Particular solutions in a convex quadrilateral

The vertices are A(0, 0), B(4, 1), C(2, 2) and D(1, 2), anticlockwise. Enclose the lowest eigenvalues of the continuum −∇² with hard walls.

Bounds are rounded outwards (lower ones down, upper ones up), and the relative error ε is rounded up.

In polar coordinates about a corner, with θ = 0 on the next side and continuous across the polygon, write [ν] = J_ν(2.5r) sin νθ. If ν is a multiple of 180°/angle, this vanishes on both adjacent sides. The sum u of the terms below solves −∇²u = 2.5²u exactly, and is fitted to be small on the walls. Every fit starts from an accurate finite-element estimate of the level.

corner | angle | terms | r, θ at (1.6, 1.2) | value there
A | 49.40° | 1.36[3.644] + 0.42[7.288] | 2.000, 22.8° | 0.55780
B | 40.60° | −1.16[4.433] | 2.408, 21.8° | −0.44191
C | 153.43° | 0.63[1.173] − 0.4[2.346] + 0.05[3.519] + 0.34[4.693] − 0.22[5.866] + 0.6[7.039] | 0.8944, 63.4° | 0.26256
D | 116.57° | 1.27[1.544] + 0.16[3.088] + 0.84[4.633] + 0.07[6.177] − 0.91[7.721] | 1.000, 63.4° | 0.62188

side | u at its midpoint, corner by corner | proved bound on its size along the side
AB | 0.1929 − 0.2050 = −0.0121 | 0.015
BC | −0.115 + 0.088 = −0.027 | 0.037
CD | 0.152 − 0.131 = 0.021 | 0.036
DA | 0.156 − 0.152 = 0.004 | 0.036

On the disc of radius 0.75 about (1.6, 1.2), the angular mean of u is 1.0003 J₀(2.5r), whose square integrates to 1.0003²π×0.75²(J₀² + J₁²), with J₀ = 0.2964 and J₁ = 0.5816 at the rim. So ‖u‖ ≥ 0.868. Then ε = (wall maximum)√area/‖u‖ ≤ 0.037√4/0.868 ≤ 0.086, and Moler–Payne puts a level between 2.5²/(1 ± ε), in [5.75, 6.84]. It is λ₁, since finite elements prove λ₂ ≥ 11.6. Longer sums, with the wavenumber refitted, give:

terms | relative error ε | lower | upper | time
16 | 0.053 | 5.91 | 6.58 | 0.1 s
24 | 0.0072 | 6.196 | 6.287 | 0.1 s
32 | 0.0022 | 6.228 | 6.256 | 0.2 s
40 | 0.00023 | 6.2404 | 6.2434 | 0.2 s
48 | 0.00014 | 6.2410 | 6.2428 | 0.3 s

With one corner left out and all 32 terms placed at the others, ε is 0.037 without C (ν = 1.173), 0.012 without D (ν = 1.544), 0.0083 without B (ν = 4.433) and 0.0020 without A (ν = 3.644).

Higher levels are enclosed in the same way, and numbered by finite-element bounds on their neighbours.

level | the one before ≤ | the next ≥ | ε, 48 terms | enclosure
2 | 6.25 | 16.7 | 0.00015 | 11.7664 to 11.7700
3 | 11.8 | 20.2 | 0.00030 | 16.989 to 17.001
4 | 17.0 | 23.6 | 0.00027 | 20.566 to 20.578